Rydberg blockade on a king's graph with vacancies (19 atoms), at detuning Δ = 4

19 atoms sit on a square grid of spacing 1 (dots are empty):
  .  1  .  2  3
  4  5  6  7  8
  9 10  . 11 12
  . 13  . 14  .
 15 16 17 18 19
A radius of 1.6 blockades 39 pairs. No such pair may be doubly excited. In units of half the Rabi frequency, H = −Σ σˣᵢ − Δk on the allowed configurations, where k counts excited atoms and Δ = 4. Bound the lowest energy E₀.

Bounds, including those on Hψ/ψ, ⟨k⟩ and the cliques' levels, are rounded outwards (lower ones down, upper ones up) unless marked ≈. Widths come from the printed bounds.

Keeping the blockade only inside the cliques {1,6}, {2,3,7,8}, {4,5,9,10}, {11,12,14}, {13,15,16}, {17,18}, {19} enlarges the space, which can only lower the energy. Each clique is then a superatom whose drive grows as √size, with lowest level −(4 + √(16 + 4×4))/2 > −4.829, −(4 + √(16 + 4×3))/2 > −4.646, −(4 + √(16 + 4×2))/2 > −4.45 and −(4 + √(16 + 4×1))/2 > −4.237, so E₀ ≥ −2×4.829 − 2×4.646 − 2×4.45 − 4.237 = −32.087.

Off-diagonal elements are ≤ 0, so E₀ ≥ min Hψ/ψ for any ψ > 0 (Barta). The N(k) configurations with k excitations leave at most F(k) atoms free to be excited. Take ψ = 1.55ᵏ. Then Hψ/ψ (last column) is lowest for an excited set that leaves the most free:
k | N | such a set | its free atoms | F | −k/1.55 − 4k − 1.55F ≥
0 | 1 | {} | {1…19} | 19 | −29.45
1 | 19 | {15} | {1…12,14,17,18,19} | 16 | −29.45
2 | 132 | {15,17} | {1…12,19} | 13 | −29.45
3 | 417 | {15,17,19} | {1…12} | 12 | −32.54
4 | 610 | {1,15,17,19} | {2,3,7…12} | 8 | −30.99
5 | 384 | {1,9,15,17,19} | {2,3,7,8,11,12} | 6 | −32.53
6 | 101 | {1,2,9,15,17,19} | {11,12} | 2 | −30.98
7 | 10 | {1,2,9,11,15,17,19} | {} | 0 | −32.52
So this ψ gives E₀ ≥ −32.54. From above, ψ = 5.6ᵏ weights the rows by N×31.36ᵏ, mostly k = 5 (2.9%), k = 6 (23.6%) and k = 7 (73.4%). The unrounded weights give ⟨k⟩ ≥ 6.7019, so E₀ ≤ −(4 + 2/5.6)⟨k⟩ ≤ −29.20.

Now let ψ be any function of k. Barta gives E₀ ≥ −31.8 if every ratio r(k) = ψ(k+1)/ψ(k) has F(k)r(k) ≤ 31.8 − 4k − k/r(k−1). Rounding each down:
  r(0) = 31.8/19 → 1.673
  r(1) = (31.8 − 4 − 1/1.673)/16 → 1.7
  r(2) = (31.8 − 8 − 2/1.7)/13 → 1.74
  r(3) = (31.8 − 12 − 3/1.74)/12 → 1.506
  r(4) = (31.8 − 16 − 4/1.506)/8 → 1.642
  r(5) = (31.8 − 20 − 5/1.642)/6 → 1.459
  r(6) = (31.8 − 24 − 6/1.459)/2 → 1.843
and finally 31.8 − 28 − 7/1.843 ≈ 0.0018 ≥ 0. This is a tridiagonal eigenproblem with squared off-diagonals (k+1)F(k) = 19, 32, 39, 48, 40, 36, 14. Rayleigh's upper bound replaces F(k) by its mean (k+1)N(k+1)/N(k), giving 19, 2²×132/19 ≈ 27.8, 3²×417/132 ≈ 28.4, 4²×610/417 ≈ 23.4, 5²×384/610 ≈ 15.7, 6²×101/384 ≈ 9.47, 7²×10/101 ≈ 4.85.

Barta's and Rayleigh's bounds, each optimized separately, with parameters counted after symmetry and widths relative to the 2.3154 that driving provably gains below −28:
  ψ(k), from the two tridiagonal eigenvalues (7 parameters): [−31.7982, −29.2106], 112%
  a factor per excited atom (19 parameters, 0.3 s): [−30.8551, −30.3071], 24%
  × a function of k (25 parameters, 0.3 s): [−30.7197, −30.3071], 18%
  × a factor per free atom (41 parameters, 2 s): [−30.3630, −30.3141], 2.1%
  × pair factors at distance 2 in the blockade graph (75 parameters, 6 s): [−30.3399, −30.3144], 1.1%
  eigenvector (all 1674 configurations): [−30.3155, −30.3154]

With 75 parameters, the ψ found by minimizing ⟨H⟩ has min Hψ/ψ ≈ −33.05, while Barta's best ψ has ⟨H⟩ ≈ −30.3110.

Eigenvectors also give E₀ ≥ −28.6968 at Δ = 3.75 and −31.9469 at 4.25. By concavity in Δ, the ground state's ⟨k⟩ lies between 4(30.3154 − 28.6968) = 6.4744 and 4(31.9469 − 30.3154) = 6.526. So a measurement finds one of the 10 maximum independent sets with probability ≥ ⟨k⟩ − 6 ≥ 0.4744 (numerically 0.60).